Three electrons on a ring with two barriers

Three electrons (ħ = m = 1) move in the continuum on a ring of circumference 8, with −4 ≤ x ≤ 4, in the potential v(x) = 0.5χ[−2.25, −1.75] + 2χ[1.5, 2.5], where χ is 1 on its interval and 0 elsewhere. They have the softened Coulomb repulsion w(r) = 2/√(r² + 1) along the chord r = (8/π)|sin(πΔx/8)|. E is the lowest doublet without flux. What does a flux Φ of half a quantum do?

Bounds, including those on w and one-electron levels, are rounded outwards (lower ones down, upper ones up). Tabulated gaps come from the printed numbers.

The lowest one-electron levels are:
Φ | orbital | free wavenumber | energy to first order in v | certified at least
0 | 1 | 0 | 0 + 0.281 | 0.121
0 | 2, 3 | ±(1/4)π | 0.308 + 0.281 ± 0.256 | 0.328, 0.686
0 | 4, 5 | ±(1/2)π | 1.234 + 0.281 ± 0.187 | 1.308, 1.746
½ | 1, 2 | ±(1/8)π | 0.077 + 0.281 ± 0.213 | 0.136, 0.283
½ | 3, 4 | ±(3/8)π | 0.694 + 0.281 ± 0.167 | 0.798, 1.105
Dropping w gives E ≥ 2 × 0.121 + 0.328 = 0.570, and w ≥ w(8/π) ≥ 0.731 for each of three pairs raises that to 2.763.

A preliminary trial state gives E ≤ 3.65. Bazley's inequality w ≥ P[P(w + c)⁻¹P]⁻¹P − c holds for any projection P and shift c > 0. If P keeps the orbital products with energy under the cutoff 3.65 + 3c, all others stay at or above 3.65, and a finite matrix gives the bound. Projected singly, the pairs in the orbitals (1,1,2), even or odd under exchange, would trade means for harmonic means:
pair | number | ⟨w⟩ | 1/⟨1/(w + 0.7)⟩ − 0.7
(1,1) even | 1 | 1.211 | 1.124
(1,2) odd | 1.5 | 1.157 − 0.303 ≈ 0.854 | 0.837
(1,2) even | 0.5 | 1.157 + 0.303 ≈ 1.460 | 1.385
First order is about 0.570 + 1.211 + 1.5 × 0.854 + 0.5 × 1.460 ≈ 3.792. The cutoff 5.75 keeps 87 doublets and gives 3.639. The best trial state's main configurations in the first eight orbitals have these uncertified weights.
orbitals | energy | in that matrix's lowest state | in the best trial state
(1,1,2) | 2 × 0.121 + 0.328 = 0.570 | 0.8792 | 0.8786
(1,2,3) | 0.121 + 0.328 + 0.686 = 1.135 | 0.0561 | 0.0562
(2,3,3) | 0.328 + 2 × 0.686 = 1.700 | 0.0276 | 0.0277
(1,1,4) | 2 × 0.121 + 1.308 = 1.550 | 0.0134 | 0.0134
(1,3,4) | 0.121 + 0.686 + 1.308 = 2.115 | 0.0095 | 0.0096
(1,2,5) | 0.121 + 0.328 + 1.746 = 2.195 | 0.0084 | 0.0084
(2,4,4) | 0.328 + 2 × 1.308 = 2.944 | 0.0015 | 0.0016
all others | – | 0.0043 | 0.0045

Rayleigh–Ritz gives upper bounds, and gaps are relative to w's effect, 3.07.
c | cutoff | states | lower | upper | gap | time
0.7 | 5.75 | 87 | 3.63952 | 3.64024 | 0.023% | 40 ms
2 | 9.65 | 214 | 3.639933 | 3.640032 | 0.0032% | 60 ms
5 | 18.65 | 614 | 3.639976 | 3.640014 | 0.0012% | 0.24 s
10 | 33.65 | 1538 | 3.639978 | 3.640013 | 0.0011% | 2.3 s
So 3.639978 ≤ E ≤ 3.640013. Even without w, the enclosures of the orbital energies would leave a gap of 2.3×10⁻⁵. The trial state has ⟨Σw⟩ ≈ 2.95 and largest natural occupations 1.879, 0.990, 0.110, 0.015.

The same method encloses the other states.
state | bound without w | main orbitals and weight | lower | upper | minus E
lowest quartet at Φ = 0 | 1.135 | (1,2,3), 98% | 3.896495 | 3.896550 | [0.256482, 0.256572]
lowest doublet at Φ = ½ | 0.555 | (1,1,2), 87% | 3.625559 | 3.625597 | [−0.014454, −0.014381]
lowest quartet at Φ = ½ | 1.217 | (1,2,3), 98% | 3.976986 | 3.977031 | [0.336973, 0.337053]
The flux lowers the ground state by between 0.014381 and 0.014454. The ground state is a doublet at both fluxes.

Other repulsions give:
w | ground state at Φ = 0 | at Φ = ½ | shift
0.2/√(r² + 1) | doublet [0.89177, 0.89180] | doublet [0.87836, 0.87840] | [−0.01344, −0.01337]
0.5/√(r² + 1) | doublet [1.36517, 1.36520] | doublet [1.35255, 1.35259] | [−0.01265, −0.01258]
1/√(r² + 1) | doublet [2.13886, 2.13890] | doublet [2.12661, 2.12665] | [−0.01229, −0.01221]
3/√(r² + 1) | doublet [5.09186, 5.09191] | doublet [5.07331, 5.07336] | [−0.01860, −0.01850]